Building the Kantorovich potential of five electrons on 12 sites of a face-centred cubic lattice

A finite lattice model has five electrons, at most one per site. With coordinates in units of 1/√2, the sites are A (0,0,0), B (1,1,0), C (0,2,0), D (1,2,1), E (1,1,2), F (0,2,2), G (1,3,2), H (1,2,3), J (0,3,3), K (0,2,4), L (1,3,4), M (0,4,4). The Coulomb pair energy 100/r is rounded to w = 100, 71, 58, 50, 45, 38, 35, 33, 32, 28, 25 at squared distances r² = 1, 2, 3, 4, 5, 7, 8, 9, 10, 13, 16. The mean occupations are ρ = A 0.5, B 0.2, C 0.5, D 0.4, E 0.5, F 0.6, G 0.2, H 0.5, J 0.4, K 0.4, L 0.2, M 0.6. A plan is a mixture of configurations (lists of occupied sites) with these means, and V is the least mean repulsion of any plan. No quantum state with these occupations has less.

The pair energies are
    B   C   D   E   F   G   H   J   K   L   M
A 100  71  58  58  50  38  38  33  32  28  25
B     100 100  71  58  50  45  38  33  32  28
C         100  58  71  58  45  45  35  33  32
D             100 100 100  71  58  45  45  38
E                 100  71 100  58  58  50  38
F                     100 100 100  71  58  50
G                         100 100  58  71  58
H                             100 100 100  58
J                                 100 100 100
K                                     100  71
L                                         100

Given any potential u on the sites, call a configuration's repulsion minus its sum of u its net energy. If c is the lowest of the 792 net energies, averaging gives V ≥ c + Σ u_i ρ_i. Start from the Hartree potential Σ_{j≠i} w_ij ρ_j, rounded: u = A 211, B 294, C 259, D 338, E 316, F 342, G 356, H 344, J 349, K 294, L 319, M 227. The lowest is BEGJL, with c = 641 − 294 − 316 − 356 − 349 − 319 = −993, so V ≥ −993 + 1492.6 = 499.6.

If every lowest configuration has at most k electrons in a set S, but ρ(S) > k, raising u on S by δ gains δ(ρ(S) − k), until a fuller configuration ties. Each step scans many sets for an S with a large gain. It lists the configurations that are lowest, then one that ties with them soonest and its present net energy.
1. S = ACDEFHM has ρ = 3.6 but gets 1 from BEGJL. ADEJL has 3 there, at 588 − 211 − 338 − 316 − 349 − 319 = −945, so δ = 48/2 = 24. Now u = (235, 294, 283, 362, 340, 366, 356, 368, 349, 294, 319, 251), c = −1017, V ≥ 562.
2. S = ACEFHJKM has ρ = 4 but gets at most 3 from ADEJL, BEGJL. ADFHM has 4 there, at 588 − 235 − 362 − 366 − 368 − 251 = −994, so δ = 23. Now u = (258, 294, 306, 362, 363, 389, 356, 391, 372, 317, 319, 274), c = −1086, V ≥ 585.
3. S = BCDFJK has ρ = 2.5 but gets 2 from ADEJL, ADFHM. CEFJL has 3 there, at 673 − 306 − 363 − 389 − 372 − 319 = −1076, so δ = 10. Now u = (258, 304, 316, 372, 363, 399, 356, 391, 382, 327, 319, 274), c = −1106, V ≥ 590.
4. S = BCKM has ρ = 1.7 but gets at most 1 from ADEJL, ADFHM, CEFJL. CDEJK has 2 there, at 657 − 316 − 372 − 363 − 382 − 327 = −1103, so δ = 3. Now u = (258, 307, 319, 372, 363, 399, 356, 391, 382, 330, 319, 277), c = −1109, V ≥ 592.1.
5. S = HKL has ρ = 1.1 but gets 1 from ADFHM, CDEJK, CEFJL, CEGJK. ADHJK has 2 there, at 635 − 258 − 372 − 391 − 382 − 330 = −1098, so δ = 11. Now u = (258, 307, 319, 372, 363, 399, 356, 402, 382, 341, 330, 277), c = −1120, V ≥ 593.2.
6. S = ABEFJKM has ρ = 3.2 but gets 3 from ADFHM, ADHJK, CDEJK, CEFJL, CEGJK. ADEJK has 4 there, at 600 − 258 − 372 − 363 − 382 − 341 = −1116, so δ = 4. Now u = (262, 311, 319, 372, 367, 403, 356, 402, 386, 345, 330, 281), c = −1132, V ≥ 594.
7. S = ABCFGHJKLM has ρ = 4.1 but gets at most 4 from ADEJK, ADFHM, ADHJK, BCEJK, BEFJL, CDEJK, CEFJL, CEGJK. BCFHM has 5 there, at 587 − 311 − 319 − 403 − 402 − 281 = −1129, so δ = 3. Now u = (265, 314, 322, 372, 367, 406, 359, 405, 389, 348, 333, 284), c = −1144, V ≥ 594.3.
8. S = KLM has ρ = 1.2 but gets 1 from ADFHM, ADHJK, BCEJK, BCFHM, BEFJL, CEFJL, CEGJK. BFHKM has 2 there, at 614 − 314 − 406 − 405 − 348 − 284 = −1143, so δ = 1. Now u = (265, 314, 322, 372, 367, 406, 359, 405, 389, 349, 334, 285), c = −1145, V ≥ 594.5.

No set is short now, yet the lowest configurations still can't be mixed into ρ. Maximizing over all potentials at once, a linear program, gives u = (266, 314, 322, 371, 369, 406, 359, 407, 397, 349, 334, 293), c = −1155 and V ≥ 594.6. Its lowest configurations do yield a plan, which attains that bound:
probability | configuration | repulsion | sum of u
0.3 | ADFHM | 58 + 50 + 38 + 25 + 100 + 71 + 38 + 100 + 50 + 58 = 588 | 1743
0.2 | CEGKM | 58 + 58 + 35 + 32 + 71 + 58 + 38 + 58 + 58 + 71 = 537 | 1692
0.1 | ACEJK | 71 + 58 + 33 + 32 + 58 + 45 + 35 + 58 + 58 + 100 = 548 | 1703
0.1 | ADHJK | 58 + 38 + 33 + 32 + 71 + 58 + 45 + 100 + 100 + 100 = 635 | 1790
0.1 | BCFHM | 100 + 58 + 45 + 28 + 71 + 45 + 32 + 100 + 50 + 58 = 587 | 1742
0.1 | BEFJL | 71 + 58 + 38 + 32 + 100 + 58 + 50 + 100 + 58 + 100 = 665 | 1820
0.1 | CEFJL | 58 + 71 + 45 + 33 + 100 + 58 + 50 + 100 + 58 + 100 = 673 | 1828
Hence V = 0.3·588 + 0.2·537 + 0.1·548 + 0.1·635 + 0.1·587 + 0.1·665 + 0.1·673 = 594.6, which is 151.46 below the mean field, Σ_{i<j} w_ij ρ_i ρ_j = 746.06. Relative to that 151.46, the gap was 63% initially, 6.3% after step 2, 1.7% after step 4, 0.40% after step 6 and 0.066% after step 8.

Other starting points would have given:
trial potential | u, rounded | lowest | V ≥ | gap
zero | 0, 0, 0, 0, 0, 0, 0, 0, 0, 0, 0, 0 | ACEKM, ACGKM | 478 | 77%
the Fermi–Amaldi potential, 4/5 of Σ_{j≠i} w_ij ρ_j | 169, 236, 207, 270, 252, 274, 285, 275, 279, 235, 255, 182 | BEGKL | 524.9 | 46%
the potential of ρ less the one unit of charge nearest the site (its own first) | 170, 214, 209, 278, 266, 302, 276, 294, 289, 234, 239, 187 | ADEJL | 575.1 | 13%